XY chain of seven spins with a staggered mode

With Pauli matrices X, Y, Z, and no cut-off on the quanta, whose energy is the unit,
H = h + a†a + gV(a + a†), g = 0.3,
h = Z₁ + Z₂ + Z₃ + Z₄ + Z₅ + Z₆ + Z₇ − 0.5(X₁X₂ + Y₁Y₂ + X₂X₃ + Y₂Y₃ + X₃X₄ + Y₃Y₄ + X₄X₅ + Y₄Y₅ + X₅X₆ + Y₅Y₆ + X₆X₇ + Y₆Y₇),
V = Z₁ − Z₂ + Z₃ − Z₄ + Z₅ − Z₆ + Z₇.
Enclose the lowest energy E.

Bounds, which may include a small safety margin, are rounded outwards (lower ones down, upper ones up). Gaps come from the printed numbers.

h has the lowest level −7.000. With |A|² = A†A, dropping |a + gV|² leaves h − 0.09V² ≥ −7.333, where
V² = 7 − 2(Z₁Z₂ − Z₁Z₃ + Z₁Z₄ − Z₁Z₅ + Z₁Z₆ − Z₁Z₇ + Z₂Z₃ − Z₂Z₄ + Z₂Z₅ − Z₂Z₆ + Z₂Z₇ + Z₃Z₄ − Z₃Z₅ + Z₃Z₆ − Z₃Z₇ + Z₄Z₅ − Z₄Z₆ + Z₄Z₇ + Z₅Z₆ − Z₅Z₇ + Z₆Z₇).
The bound ignores the commutators
C = [h, V] = −2i(X₁Y₂ − Y₁X₂ − X₂Y₃ + Y₂X₃ + X₃Y₄ − Y₃X₄ − X₄Y₅ + Y₄X₅ + X₅Y₆ − Y₅X₆ − X₆Y₇ + Y₆X₇),
D = [V, C] = 8(X₁X₂ + Y₁Y₂ + X₂X₃ + Y₂Y₃ + X₃X₄ + Y₃Y₄ + X₄X₅ + Y₄Y₅ + X₅X₆ + Y₅Y₆ + X₆X₇ + Y₆Y₇),
C†C = 48 − 8(Z₁Z₂ − X₁X₃ − Y₁Y₃ + Z₂Z₃ − X₂X₄ − Y₂Y₄ + Z₃Z₄ − X₃X₅ − Y₃Y₅ + Z₄Z₅ − X₄X₆ − Y₄Y₆ + Z₅Z₆ − X₅X₇ − Y₅Y₇ + Z₆Z₇) + 8(X₁Y₂X₃Y₄ − X₁Y₂Y₃X₄ − Y₁X₂X₃Y₄ + Y₁X₂Y₃X₄ − X₁Y₂X₄Y₅ + X₁Y₂Y₄X₅ + Y₁X₂X₄Y₅ − Y₁X₂Y₄X₅ + X₁Y₂X₅Y₆ − X₁Y₂Y₅X₆ − Y₁X₂X₅Y₆ + Y₁X₂Y₅X₆ − X₁Y₂X₆Y₇ + X₁Y₂Y₆X₇ + Y₁X₂X₆Y₇ − Y₁X₂Y₆X₇ + X₂Y₃X₄Y₅ − X₂Y₃Y₄X₅ − Y₂X₃X₄Y₅ + Y₂X₃Y₄X₅ − X₂Y₃X₅Y₆ + X₂Y₃Y₅X₆ + Y₂X₃X₅Y₆ − Y₂X₃Y₅X₆ + X₂Y₃X₆Y₇ − X₂Y₃Y₆X₇ − Y₂X₃X₆Y₇ + Y₂X₃Y₆X₇ + X₃Y₄X₅Y₆ − X₃Y₄Y₅X₆ − Y₃X₄X₅Y₆ + Y₃X₄Y₅X₆ − X₃Y₄X₆Y₇ + X₃Y₄Y₆X₇ + Y₃X₄X₆Y₇ − Y₃X₄Y₆X₇ + X₄Y₅X₆Y₇ − X₄Y₅Y₆X₇ − Y₄X₅X₆Y₇ + Y₄X₅Y₆X₇).

Eigenstates have ⟨[H, Va]⟩ = ⟨(C − V)a − gV²⟩ = 0. Adding cg times this and its adjoint turns the square into |a + g(1 − c)V − gcC|², and leaves h − g²[(1 + c²)V² − c(1 − c)D + c²C†C]. Its lowest level, a lower bound on E for any c, is at least −7.223 at c = 0.05, −7.153 at 0.1, −7.124 at 0.15, −7.136 at 0.2 and −7.188 at 0.25 (near the best of eleven values tried, 40 ms in all). For c = 0.15 the operator is
h − 0.092025V² + 0.011475D − 0.002025C†C.

The adiabatic bound works with the coordinate q = (a + a†)/2 instead. The zero-point energy of an oscillator of frequency κ gives a†a ≥ (1 − κ²)q² − (1 − κ)/2, and what is left can be minimized at each q. The lowest level of h + 0.6qV is concave in q, so it lies above its chords, and its slope is at most 4.2 in size. At q = −2.8, −2.4, …, 2.8 it is at least −11.607, −10.051, −8.534, −7.157, −6.641, −6.603, −6.761, −7.001, −7.241, −7.563, −8.081, −9.077, −10.534, −12.051, −13.607. With κ = 0.35 the worst piece is −6.919 − 0.805q + 0.8775q² − 0.325, at q ≈ 0.459, so E ≥ −7.429. A finer and wider grid gives −7.428 at κ = 0.35, and a coherent state at q = 0.3 gives E ≤ −7.089.

Ritz gives −7.0830 with 1 quantum, −7.08968 with 2 and −7.0899997 with 4. From below, E ≥ x if every 128×128 pivot Fₙ = h + n − x − (n + 1)g²VFₙ₊₁⁻¹V is positive, where a completed square shows Fₙ ≥ n/2 for large n. With that and Ritz at 27 quanta, E is in [−7.0900001, −7.0899999] (0.4 s). Relative to the shift from h's level (≈ 0.0900) the gaps are 270% (square), 38% (commutator) and 376% (adiabatic).

uncertified means | h | V² | D | C†C
lowest level at c = 0 | −6.81 | 5.76 | 29.02 | 54.63
at c = 0.15 | −6.80 | 5.95 | 28.72 | 54.63
Ritz state, with ⟨a†a⟩ ≈ 0.090 | −7.00 | 1.00 | 0 | 0

As g varies, with the lower bounds on the left:
g | square | commutator (c) | adiabatic (κ) | E | coherent state
0.075 | −7.006 | −7.006 (0) | −7.077 (0.92) | [−7.006, −7.005] | −7.005
0.15 | −7.023 | −7.023 (0) | −7.157 (0.85) | [−7.023, −7.022] | −7.022
0.225 | −7.112 | −7.051 (0.05) | −7.250 (0.7) | [−7.051, −7.050] | −7.049
0.3 | −7.333 | −7.124 (0.15) | −7.428 (0.35) | [−7.091, −7.089] | −7.089
0.45 | −11.659 | −11.521 (0.05) | −11.947 (0.05) | [−11.461, −11.460] | −11.444
0.6 | −19.056 | −18.975 (0.03) | −19.438 (0) | [−18.942, −18.941] | −18.929